Cutting a C₁₉H₁₅ radical with three hexagons into fragments: lower bounds in the extended Hubbard model

The molecule is C₁₉H₁₅, with the SMILES C=Cc1ccc2cc([CH]c3ccccc3)ccc2c1. Its 19 carbons, numbered in that order, have one π orbital each, and the 21 bonds are 1–2–…–15, 16–17–18–19, 3–19, 6–18, 8–16 and 10–15. The Hamiltonian is H = −t Σ hᵢⱼ + U Σ nᵢ↑nᵢ↓ + V Σ (nᵢ − 1)(nⱼ − 1), where hᵢⱼ = Σσ (c†ᵢσ cⱼσ + h.c.) hops along a bond. Here t = 1, U = 4 and V = 1 on the bonds, so energies are in units of t.

We bound E₀, the lowest energy of this finite lattice model with 19 π electrons, using interacting pieces of at most six atoms.

Bounds are rounded outwards (lower ones down, upper ones up). Gaps and percentages come from the printed numbers.

From above, the best determinant found gives −11.994 and a matrix-product state of bond dimension 200 gives E₀ ≤ −13.967, with a hopping energy of −22.1. For a lower bound, put xᵢ = nᵢ − 1 and qᵢ = xᵢ²/2. Since Σxᵢ = 0, the on-site terms equal 4Σqᵢ. If H is cut into pieces, E₀ is at least the sum of their lowest eigenvalues, each taken over all electron numbers N and spins S (Anderson's bound).

Start with the bonds. Each term is shared equally among those of the 21 pieces that contain it. Like pieces share a row.

piece | how many | N, S | energy ≥
−h₁₂ + 4q₁ + 2q₂ + x₁x₂ | 1 | 2, 0 | −1.2361
−h₂₃ + 2q₂ + (4/3)q₃ + x₂x₃ | 13 | 2, 0 | −1.6943
−h₄₅ + 2(q₄ + q₅) + x₄x₅ | 6 | 2, 0 | −1.5616
−h₆,₁₈ + (4/3)(q₆ + q₁₈) + x₆x₁₈ | 1 | 2, 0 | −1.8403

So E₀ ≥ −1.2361 − 13×1.6943 − 6×1.5616 − 1.8403 = −34.4719. The pieces' ground states disagree: ⟨q₂⟩ is 0.138 in {1, 2} but 0.209 in {2, 3} (the symmetry-averaged trial state has 0.125). Moving a little of a term to the piece where it contributes the higher energy raises the sum.

The next table tunes the shares, then adds a free-electron piece that spans the whole graph (its minimum is −Σ|one-electron levels|), and then lets overlapping pieces trade terms Sᵢ·Sⱼ, xᵢxⱼ and longer hops that cancel in the sum. A piece that lies inside a larger one is dropped. A linking piece is a bond that those rings miss, with its neighbours if that makes at most six.

pieces | how many | atoms in each | equal | tuned | free piece | trades | gap/hopping energy | seconds
bonds | 21 | 2 | −34.48 | −34.36 | −22.99 | −22.99 | 41% | 2.3
stars (an atom and its neighbours) | 18 | 3–4 | −19.75 | −16.77 | −16.77 | −16.60 | 12% | 3.5
connected triples | 28 | 3 | −21.78 | −19.11 | −18.29 | −18.22 | 19% | 7.0
hexagons with linking pieces | 6 | 5–6 | −17.77 | −16.31 | −16.14 | −15.76 | 8.1% | 11
connected sets of four | 41 | 4 | −21.31 | −16.48 | −16.48 | −15.79 | 8.2% | 28
bonds with all their neighbours | 20 | 4–6 | −19.42 | −16.05 | −16.05 | −15.27 | 5.9% | 29

For the bonds with all their neighbours, the three steps remove 62%, 0% and 14% of the equal shares' gap.

Here is a whole certificate on the hexagons with linking pieces, with the shares from the column “free piece” rounded. A piece's slack is its mean in the trial state less its bound.

piece | copies | N, S | energy ≥ | slack
−(h₁₂ + h₂₃) − 0.35h₃₄ − 0.3h₃,₁₉ + 4(q₁ + q₂) + 3.35q₃ + 0.25q₄ + 0.15q₁₉ + x₁x₂ + x₂x₃ + 0.65(x₃x₄ + x₃x₁₉) | 1 | 5, 1/2 | −1.921 | 0.142
−0.6h₃₄ − 0.65(h₃,₁₉ + h₅₆ + h₁₈,₁₉) − 0.95h₄₅ − 0.25h₆,₁₈ + 0.65q₃ + 3.75q₄ + 4q₅ + 1.95q₆ + 1.8q₁₈ + 3.85q₁₉ + 0.35(x₃x₄ + x₃x₁₉) + x₄x₅ + x₅x₆ + x₁₈x₁₉ + 0.45x₆x₁₈ | 1 | 6, 0 | −2.729 | 0.489
−0.55h₆₇ − 0.3h₆,₁₈ − 0.35(h₇₈ + h₈,₁₆) − 0.95h₁₆,₁₇ − 0.7h₁₇,₁₈ + 2.05q₆ + 3.75(q₇ + q₁₆) − 0.55q₈ + 4q₁₇ + 2.2q₁₈ + x₆x₇ + x₁₆x₁₇ + x₁₇x₁₈ + 0.55x₆x₁₈ + 0.15x₇x₈ + 0.25x₈x₁₆ | 1 | 6, 0 | −2.234 | 0.522
−0.6(h₇₈ + h₈,₁₆) − 0.9h₈₉ − 0.05h₉,₁₀ + 0.25(q₇ + q₁₆) + 4.6q₈ + 1.95q₉ − 0.05q₁₀ + 0.85x₇x₈ + 0.6x₈x₉ + 0.75x₈x₁₆ + 0.35x₉x₁₀ | 1 | 4, 1 or 6, 1 | −1.546 | 0.249
−0.05h₈₉ − 0.95h₉,₁₀ − 0.7(h₁₀,₁₁ + h₁₀,₁₅) − 0.05q₈ + 2.05q₉ + 4.8q₁₀ + 0.25(q₁₁ + q₁₅) + 0.4x₈x₉ + 0.65x₉x₁₀ + 0.8(x₁₀x₁₁ + x₁₀x₁₅) | 1 | 4, 1 or 6, 1 | −1.774 | 0.268
−0.3(h₁₀,₁₁ + h₁₀,₁₅) − (h₁₁,₁₂ + h₁₂,₁₃ + h₁₃,₁₄ + h₁₄,₁₅) − 0.75q₁₀ + 3.75(q₁₁ + q₁₅) + 4(q₁₂ + q₁₃ + q₁₄) + 0.2(x₁₀x₁₁ + x₁₀x₁₅) + x₁₁x₁₂ + x₁₂x₁₃ + x₁₃x₁₄ + x₁₄x₁₅ | 1 | 5, 1/2 or 7, 1/2 | −3.371 | 0.147
−0.05(h₃₄ + h₃,₁₉ + h₄₅ + h₇₈ + h₈₉ + h₈,₁₆ + h₁₆,₁₇) − 0.35(h₅₆ + h₁₈,₁₉) − 0.45(h₆₇ + h₆,₁₈) − 0.3h₁₇,₁₈ | 1 | free | −2.632 | 0.423

So E₀ ≥ −1.921 − 2.729 − 2.234 − 1.546 − 1.774 − 3.371 − 2.632 = −16.207. The slacks add up to 2.240, which is this certificate's gap, and 23% of that lies in the piece on {6, 7, 8, 16, 17, 18}. The best entry in the table of all the cuts gives −15.27 ≤ E₀ ≤ −13.967.